Magnetization curves of an Ising model on the ABC-stacked triangular lattice, with J₁, J₂, J₃ and J₅

The infinite ABC-stacked triangular lattice consists of the integer points (x, y, z) with x − y ≡ z mod 3, with metric R² = x² + xy + y² + 4z². Each site has a spin σ = ±1, and H = Σ J σᵢσⱼ, counting each pair once, with couplings labelled by symmetry class.

class | R² | example | pairs per site
1 | 3 | (0,0,0) to (1,1,0) | 3
2 | 5 | (0,0,0) to (1,0,1) | 3
3 | 8 | (0,0,0) to (0,2,1) | 3
5 | 11 | (0,0,0) to (2,1,1) | 6

Bound the least energy per site E₀ at each magnetization M from 0 to 1, for (J₁, J₂, J₃, J₅) = (12, 7, 4, −2), (12, 3, 1, −1), (10, 7, 5, 1) and (20, 15, 16, 19).

With spatial averages M = ⟨σ⟩ and C = ⟨σᵢσⱼ⟩, the energy per site is E = 3J₁C₁ + 3J₂C₂ + 3J₃C₃ + 6J₅C₅. An inequality that holds in every state of a small cluster can be averaged over all the cluster's symmetry images. That makes it a linear constraint on these moments in any configuration, periodic or not. Below, a, b, c, … are the values on a cluster's sites, in order, and brackets give the classes of their pairs. Coexisting domains of two structures attain the chord between their points (M, E). Kanamori's method proves a chord to be E₀ by writing E minus the chord as a sum of nonnegative terms.

For (12, 7, 4, −2), E = 36C₁ + 21C₂ + 12C₃ − 12C₅. A search of periodic cells suggests these structures, with moments (M, C₁, C₂, C₃, C₅):
I: σ = −1 only where x + z ≡ 0 mod 2 (2-site cell); (0, −1/3, 1/3, −1, 1/3); E = −21
II: σ = −1 only where 7x + 2y − z ≡ 0, 6 mod 18 (6-site cell); (1/3, −1/9, 1/9, −1/3, 4/9); E = −11
III: σ = −1 only where 7x + 2y − z ≡ 0 mod 18 (6-site cell); (2/3, 1/3, 1/3, 1/3, 2/3); E = 15
IV: σ = +1 everywhere; (1, 1, 1, 1, 1); E = 57

On the triangle a (0,0,0), b (−1,2,0), c (2,1,1) [ab in class 1; ac, bc in 5], ⟨(a+b−c)²⟩ = 3 + 2C₁ − 4C₅ ≥ 1, as the sum is odd, so L₁ = 1 + C₁ − 2C₅ ≥ 0.
On the tetrahedron a (0,0,0), b (1,1,0), c (−1,2,0), d (0,−1,1) [ab, ac, bc in 1; ad in 2; bd, cd in 5], ⟨(a+b+c−d−1)²⟩ = 5 − 4M + 6C₁ − 2C₂ − 4C₅ ≥ 1, so L₂ = 2 − 2M + 3C₁ − C₂ − 2C₅ ≥ 0.
On the octahedron a (0,0,0), b (1,1,0), c (−1,2,0), d (1,0,1), e (−1,1,1), f (0,2,1) [ab, ac, bc, de, df, ef in 1; ad, ae, bd, bf, ce, cf in 2; af, be, cd in 3], ⟨(a+b+c+d+e+f−1)²⟩ = 7 − 12M + 12C₁ + 12C₂ + 6C₃ ≥ 1, so L₃ = 1 − 2M + 2C₁ + 2C₂ + C₃ ≥ 0.
Chord I–II is exact, as E − (30M − 21) = 3L₁ + 3L₂ + 12L₃ ≥ 0.
On the sites of L₃, ⟨(a+b+c+d+e+f−3)²⟩ = 15 − 36M + 12C₁ + 12C₂ + 6C₃ ≥ 1, so L₄ = 7 − 18M + 6C₁ + 6C₂ + 3C₃ ≥ 0.
Chord II–III is exact, as E − (78M − 37) = 3L₁ + 3L₂ + 4L₄ ≥ 0.
On (0,0,0), (0,2,1) [in class 3], L₅ = ⟨(1−a)(1−b)⟩ = 1 − 2M + C₃ ≥ 0.
On (0,0,0), (1,0,1) [in class 2], L₆ = ⟨(1−a)(1−b)⟩ = 1 − 2M + C₂ ≥ 0.
On (0,0,0), (1,1,0) [in class 1], L₇ = ⟨(1−a)(1−b)⟩ = 1 − 2M + C₁ ≥ 0.
Chord III–IV is exact, as E − (126M − 69) = 6L₂ + 12L₅ + 27L₆ + 18L₇ ≥ 0.

So in a field, with energy E − hM, M = 0 for 0 < h < 30, M = 1/3 for 30 < h < 78, M = 2/3 for 78 < h < 126 and M = 1 for h > 126. A linear program at fixed M also bounds E₀, starting from the range that the one-site moment leaves each term alone (Fréchet's inequalities). The table gives its bound at the M of I, II and III as larger clusters are admitted, and the worst gap there, relative to the 21 by which I beats a random arrangement with the same M, which has E = 0.

M | 0 | 1/3 | 2/3 | gap
each term alone (Fréchet) | −81 | −35 | 11 | 286%
plus L on ≤ 3 sites | −69 | −27 | 15 | 229%
plus L on ≤ 4 sites | −69 | −27 | 15 | 229%
plus L on ≤ 6 sites | −21 | −11 | 15 | 0

For (12, 3, 1, −1), E = 36C₁ + 9C₂ + 3C₃ − 6C₅. The candidates are:
V: σ = −1 only where y + 2z ≡ 0, 1 mod 4 (4-site cell); (0, −1/3, −1/3, 1/3, 1/3); E = −16
VI: σ = −1 only where y ≡ 0 mod 3 (3-site cell); (1/3, −1/3, 1/9, 1/9, 1/9); E = −34/3
VII: σ = −1 only where y + 2z ≡ 0 mod 4 (4-site cell); (1/2, 0, 0, 2/3, 1/3); E = 0
III: M = 2/3, E = 12
IV: M = 1, E = 42

On (2,−1,0), (0,0,0), (1,1,0) [all pairs in class 1], (a+b+c)² ≥ 1 gives L₈ = 1 + 3C₁ ≥ 0.
On the tetrahedron a (2,−1,0), b (0,0,0), c (1,1,0), d (1,0,1) [ab, ac, bc in 1; ad, bd, cd in 2], ⟨(a+b+c+d−1)²⟩ = 5 − 8M + 6C₁ + 6C₂ ≥ 1, so L₉ = 2 − 4M + 3C₁ + 3C₂ ≥ 0.
On a (2,−1,0), b (0,0,0), c (1,1,0), d (−1,2,0), e (0,3,0), f (1,0,1), g (−1,1,1), k (2,1,1), l (0,2,1), add these lines, whose means follow the arrows:
  2(bc + bd + cd + fk + fl + kl) + ab + ac + ce + de + fg + gl → 18C₁
  bg + dg − (af + bf + cf + cl + dl + el) − 2ck → −6C₂
  −(ak + bl + df + ek) → −4C₃
  −(ag + al + ef + eg) − 2(bk + dk) → −8C₅
Over 2⁹ states the least sum is −8, so L₁₀ = 4 + 9C₁ − 3C₂ − 2C₃ − 4C₅ ≥ 0.
Chord V–VI is exact, as E − (14M − 16) = 6L₃ + 3L₈ + (1/2)L₉ + (3/2)L₁₀ ≥ 0.
On a (0,0,0), b (1,1,0), c (−1,2,0), d (0,3,0), e (1,0,1), f (−1,1,1), g (2,1,1), k (0,2,1), add:
  d + g − 2(c + e) − 3(b + k) − 4(a + f) → −16M
  2(ab + ac + bc + bd + cd + ef + eg + ek + fk + gk) → 20C₁
  2af − (be + ck) − 2(bg + dk) → −4C₂
  −2(ce + dg) → −4C₃
  −2(ag + df) − 3(cg + de) → −10C₅
Over 2⁸ states the least sum is −14, so L₁₁ = 7 − 8M + 10C₁ − 2C₂ − 2C₃ − 5C₅ ≥ 0.
Chord VI–VII is exact, as E − (68M − 34) = (9/5)L₄ + (63/5)L₇ + (1/5)L₉ + (6/5)L₁₁ ≥ 0.
On a (0,0,0), b (−2,1,0), c (1,1,0), d (−1,2,0), e (0,−1,1), f (1,0,1), g (0,2,1), add:
  e − (b + f + g) − 2(a + c + d) → −8M
  ab + ac + ad + bd + cd + ef + fg → 7C₁
  cg − ae → 0, in class 2
  −be → −C₃
  −(bf + bg + ce + de) → −4C₅
Over 2⁷ states the least sum is −6, so L₁₂ = 6 − 8M + 7C₁ − C₃ − 4C₅ ≥ 0.
Chord VII–III is exact, as E − (72M − 36) = (3/2)L₄ + (33/2)L₇ + (3/2)L₁₂ ≥ 0.
Chord III–IV is exact, as E − (90M − 48) = 3L₁ + 3L₅ + 9L₆ + 33L₇ ≥ 0.
So M = 0 for 0 < h < 14, M = 1/3 for 14 < h < 68, M = 1/2 for 68 < h < 72, M = 2/3 for 72 < h < 90 and M = 1 for h > 90. At M = 0 the linear program's bound, with Fréchet's inequalities always kept, drops from −16 to −20 without L₃, −20 without L₈ and −33/2 without L₉. No other single L matters there.

For (10, 7, 5, 1), E = 30C₁ + 21C₂ + 15C₃ + 6C₅. The candidates are:
I: M = 0, E = −16
VIII: σ = −1 only where y + 4z ≡ 0, 2, 5 mod 8 (8-site cell); (1/4, −1/3, 1/6, −1/6, 0); E = −9
VI: M = 1/3, E = −16/3
IX: σ = −1 only where y + 4z ≡ 0, 3 mod 8 (8-site cell); (1/2, 0, 1/3, 0, 1/6); E = 8
X: σ = −1 only where 2x + z ≡ 0 mod 6 (6-site cell); (2/3, 1/3, 1/3, 1/3, 1/3); E = 24
IV: M = 1, E = 72

On the rectangle a (2,−1,0), b (0,0,0), c (2,1,1), d (0,2,1) [ab, cd in 1; ac, bd in 3; ad, bc in 5], ⟨(a+b+c+d−1)²⟩ = 5 − 8M + 4C₁ + 4C₃ + 4C₅ ≥ 1, so L₁₃ = 1 − 2M + C₁ + C₃ + C₅ ≥ 0.
On a (2,−1,0), b (0,0,0), c (3,0,0), d (1,1,0), e (−1,2,0), f (2,2,0), g (0,3,0), k (2,−2,1), l (0,−1,1), m (3,−1,1), o (1,0,1), p (−1,1,1), r (2,1,1), s (0,2,1), add:
  −(a + b + c + e + f + g + k + l + m + p + r + s) − 2(d + o) → −16M
  2(cf + eg + km + lp) + ab + ad + bd + cd + de + df + dg + ko + lo + mo + op + or + os + rs → 22C₁
  2do + ao + bo + dr + ds → 6C₂
  al + ar + bk + bs + co + dm + dp + eo + fs + gr → 10C₃
  ap + as + bm + br + cs + dk + dl + er + fo + go → 10C₅
Over 2¹⁴ states the least sum is −12, so L₁₄ = 6 − 8M + 11C₁ + 3C₂ + 5C₃ + 5C₅ ≥ 0.
Chord I–VIII is exact, as E − (28M − 16) = 9L₃ + L₁₃ + L₁₄ ≥ 0.
On the tetrahedron a (0,0,0), b (1,0,1), c (2,1,1), d (0,2,1) [bc, bd, cd in 1; ab in 2; ad in 3; ac in 5], ⟨(a+b+c+d−1)²⟩ = 5 − 8M + 6C₁ + 2C₂ + 2C₃ + 2C₅ ≥ 1, so L₁₅ = 2 − 4M + 3C₁ + C₂ + C₃ + C₅ ≥ 0.
On a (2,−1,0), b (0,0,0), c (3,0,0), d (1,1,0), e (2,2,0), f (1,0,1), g (2,1,1), k (0,2,1), add:
  −2(b + e) − 3(a + c + d + f + g + k) → −22M
  ab + ac + ad + bd + cd + ce + de + fg + fk + gk → 10C₁
  af + cg + df + dg + dk → 5C₂
  2(ag + cf) + bk + ek → 6C₃
  ak + bg + ck + ef → 4C₅
Over 2⁸ states the least sum is −9, so L₁₆ = 9 − 22M + 10C₁ + 5C₂ + 6C₃ + 4C₅ ≥ 0.
Chord VIII–VI is exact, as E − (44M − 20) = 7L₃ + 2L₁₅ + L₁₆ ≥ 0.
On a (2,−1,0), b (0,0,0), c (1,1,0), d (2,1,1), e (0,2,1) [ab, ac, bc, de in 1; cd, ce in 2; ad, be in 3; ae, bd in 5], ⟨(a+b+c+d+e−2)²⟩ = 9 − 20M + 8C₁ + 4C₂ + 4C₃ + 4C₅ ≥ 1, so L₁₇ = 2 − 5M + 2C₁ + C₂ + C₃ + C₅ ≥ 0.
On the sites of L₁₁, add:
  −2(d + g) − 3(a + b + f + k) − 4(c + e) → −24M
  ab + ac + bc + bd + cd + ef + eg + ek + fk + gk → 10C₁
  ae + af + be + cf + ck → 5C₂
  2ce + ak + bf + dg → 5C₃
  cg + de → 2C₅
Over 2⁸ states the least sum is −10, so L₁₈ = 10 − 24M + 10C₁ + 5C₂ + 5C₃ + 2C₅ ≥ 0.
Chord VI–IX is exact, as E − (80M − 32) = 2L₄ + 4L₁₇ + L₁₈ ≥ 0.
On a (0,0,0), b (1,1,0), c (−1,2,0), d (1,0,1), e (2,1,1), f (0,2,1) [ab, ac, bc, de, df, ef in 1; ad, bd, be, bf, cf in 2; af, cd in 3; ae, ce in 5], ⟨(a+b+c+d+e+f−3)²⟩ = 15 − 36M + 12C₁ + 10C₂ + 4C₃ + 4C₅ ≥ 1, so L₁₉ = 7 − 18M + 6C₁ + 5C₂ + 2C₃ + 2C₅ ≥ 0.
Chord IX–X is exact, as E − (96M − 40) = L₄ + 6L₅ + 6L₇ + 3L₁₉ ≥ 0.
On (0,0,0), (2,1,1) [in class 5], L₂₀ = ⟨(1−a)(1−b)⟩ = 1 − 2M + C₅ ≥ 0.
Chord X–IV is exact, as E − (144M − 72) = 15L₅ + 21L₆ + 30L₇ + 6L₂₀ ≥ 0.
So M = 0 for 0 < h < 28, M = 1/4 for 28 < h < 44, M = 1/3 for 44 < h < 80, M = 1/2 for 80 < h < 96, M = 2/3 for 96 < h < 144 and M = 1 for h > 144. At M = 0 the linear program's bound drops from −16 to −28 without L₃, −33/2 without L₁₃ and −18 without L₁₄. No other single L matters there.

For (20, 15, 16, 19), E = 60C₁ + 45C₂ + 48C₃ + 114C₅. The candidates are:
XI: σ = −1 only where z ≡ 0 mod 2 (2-site cell); (0, 1, −1, −1, −1); E = −147
XII: σ = −1 only where 2x + z ≡ 0, 2 mod 6 (6-site cell); (1/3, 1/3, −1/3, −1/3, −1/3); E = −49
X: M = 2/3, E = 89
IV: M = 1, E = 267

Chord XI–XII is exact, as E − (294M − 147) = (45/2)L₃ + (21/2)L₅ + 15L₁₃ + 99L₂₀ ≥ 0.
On a cluster of 10 sites, optimized weights (not listed), checked on all 2¹⁰ states, give L₂₁ = 31 − 78M + 24C₁ + 18C₂ + 9C₃ + 12C₅ ≥ 0.
Chord XII–X is exact, as E − (414M − 187) = (51/2)L₅ + 84L₂₀ + (5/2)L₂₁ ≥ 0.
Chord X–IV is exact, as E − (534M − 267) = 48L₅ + 45L₆ + 60L₇ + 114L₂₀ ≥ 0.
So M = 0 for 0 < h < 294, M = 1/3 for 294 < h < 414, M = 2/3 for 414 < h < 534 and M = 1 for h > 534. At M = 0 the linear program's bound drops from −147 to −155 without L₃ and −309/2 without L₁₃. No other single L matters there.

The searches whose results were kept took 2 s.